Local energies of the spin-½ Ising dimerized J₁–J₂ chain with a field along x

Each cell n ∈ ℤ has spins aₙ and bₙ of length ½ (ħ = 1), and

H = Σₙ [aᶻₙbᶻₙ + 0.5 bᶻₙaᶻₙ₊₁ + 1.5 (aᶻₙaᶻₙ₊₁ + bᶻₙbᶻₙ₊₁) − 0.5 (aˣₙ + bˣₙ)].

Bound the ground-state energy per cell, e, by Barta's inequality with Jastrow functions.

Bounds are rounded outwards (lower ones down, upper ones and ⟨H⟩ up), but a fraction's decimal after ≈ is rounded to the nearest. Gaps come from the printed bounds.

No off-diagonal element in the z basis is positive. The ground state is then nonnegative, so for any ψ > 0, e is an average of the local energy Hψ/ψ per cell over configurations, and at least its minimum. A pattern lists the sites in the order a₁, b₁, a₂, … and repeats.

For ψ = 1 the local energy is 0.625 on ↑↑, −0.125 on ↑↓, −0.5 on ↑↑↑↓, −1.125 on ↑↑↓↓, −1.375 on ↑↓↓↑ and −23/24 on ↑↓↑↓↓↑, and a search of all patterns finds nothing lower than −1.375.

For ψ = Πₙ u^(2 aᶻₙbᶻₙ) v^(2 bᶻₙaᶻₙ₊₁), lowering aᶻₙ multiplies ψ by u^(−2bᶻₙ) v^(−2bᶻₙ₋₁); lowering bᶻₙ, by u^(−2aᶻₙ) v^(−2aᶻₙ₊₁) (with the values before the move).

pattern | local energy | at u = 8/9, v = 8/7
↑↑ | 1.125 − 0.5u⁻¹v⁻¹ | 0.6328
↑↓ | 0.375 − 0.5uv | −0.1329
↑↑↑↓ | −0.125(u⁻¹v⁻¹ + u⁻¹v + uv⁻¹ + uv) | −0.5080
↑↑↓↓ | −0.625 − 0.5u⁻¹v | −1.2679
↑↓↓↑ | −0.875 − 0.5uv⁻¹ | −1.2639
↑↑↓↑↓↓ | −7/24 − (1/3)u⁻¹v − (1/6)uv | −0.8896

Each piece of the local energy depends on at most three consecutive spins, so a configuration is a path through overlapping words, and the lowest is a cycle. The table shows a few, including the lowest from a search of them all, the pattern ↑↑↓↓, so e ≥ −71/56 ≈ −1.2679.

For ψ = Πₙ u^(2 aᶻₙbᶻₙ) v^(2 (aᶻₙaᶻₙ₊₁ + bᶻₙbᶻₙ₊₁)) w^(2 bᶻₙaᶻₙ₊₁), lowering aᶻₙ multiplies ψ by u^(−2bᶻₙ) v^(−2aᶻₙ₋₁ − 2aᶻₙ₊₁) w^(−2bᶻₙ₋₁); lowering bᶻₙ, by u^(−2aᶻₙ) v^(−2bᶻₙ₋₁ − 2bᶻₙ₊₁) w^(−2aᶻₙ₊₁).

pattern | local energy | at u = 2/3, v = 3/5, w = 5/4
↑↑ | 1.125 − 0.5u⁻¹v⁻²w⁻¹ | −0.5417
↑↓ | 0.375 − 0.5uv⁻²w | −0.7824
↑↑↑↓ | −0.125(u⁻¹v⁻²w + u⁻¹v²w⁻¹ + uv⁻²w⁻¹ + uv²w) | −0.9277
↑↑↓↓ | −0.625 − 0.5u⁻¹v²w | −0.9625
↑↓↓↑ | −0.875 − 0.5uv²w⁻¹ | −0.9710

With words of five spins, the search finds no cycle below the pattern ↑↓↓↑, so e ≥ −0.971.

A matrix-product state of bond dimension 16 gives e ≤ −0.94761. Each row below optimizes one factor for every product of z components of its type and of even degree. Distances count places in the order above. The factors printed above were simplified, so a row of the same type can do better. A gap is the distance to −0.94761 as a fraction of |e| ≈ 0.94761.

products | factors | e ≥ | gap | some lowest patterns | ⟨H⟩ in ψ | time
pairs, distance ≤ 1 | 2 | −1.266 | 34% | ↑↑↓↓, ↑↓↓↑ | −0.519 | 0.01 s
pairs, distance ≤ 2 | 4 | −0.966 | 1.9% | ↓↑, ↑↑↓↓, ↑↓↓↑ | −0.853 | 0.01 s
pairs, distance ≤ 3 | 6 | −0.966 | 1.9% | ↑↓, ↓↑, ↑↑↓↓ | −0.872 | 0.03 s
pairs, distance ≤ 4 | 8 | −0.9557 | 0.85% | ↑↑↓↓, ↑↓↓↑, ↑↑↓↑↓↓↑↓ | −0.907 | 0.05 s
pairs, distance ≤ 5 | 10 | −0.9556 | 0.84% | ↑↑↓↓, ↑↓↓↑, ↑↓↑↓↓↑↓↑ | −0.912 | 0.1 s
pairs, distance ≤ 6 | 12 | −0.9538 | 0.65% | ↑↑↓↓, ↑↓↓↑, ↑↑↓↑↓↓ | not computed | 0.4 s
degree ≤ 4, distance ≤ 3 | 8 | −0.964 | 1.7% | ↑↑, ↑↓, ↑↑↑↓ | −0.877 | 0.04 s
degree ≤ 4, distance ≤ 4 | 16 | −0.9499 | 0.24% | ↑↑↓↓, ↑↓↓↑, ↑↑↓↑↓↓↑↓ | −0.918 | 0.2 s

So local energies and that state give −0.9499 ≤ e ≤ −0.94761. The lower bound comes from the optimized factors of the row “degree ≤ 4, distance ≤ 4”, by a separate certificate that is not printed. For comparison, locally translation-invariant density matrices on seven spins give e ≥ −0.94806 (0.4 s), a gap of 0.00045, which is 5.1 times narrower than the 0.00229 of local energies. Altogether, with those density matrices, −0.94806 ≤ e ≤ −0.94761.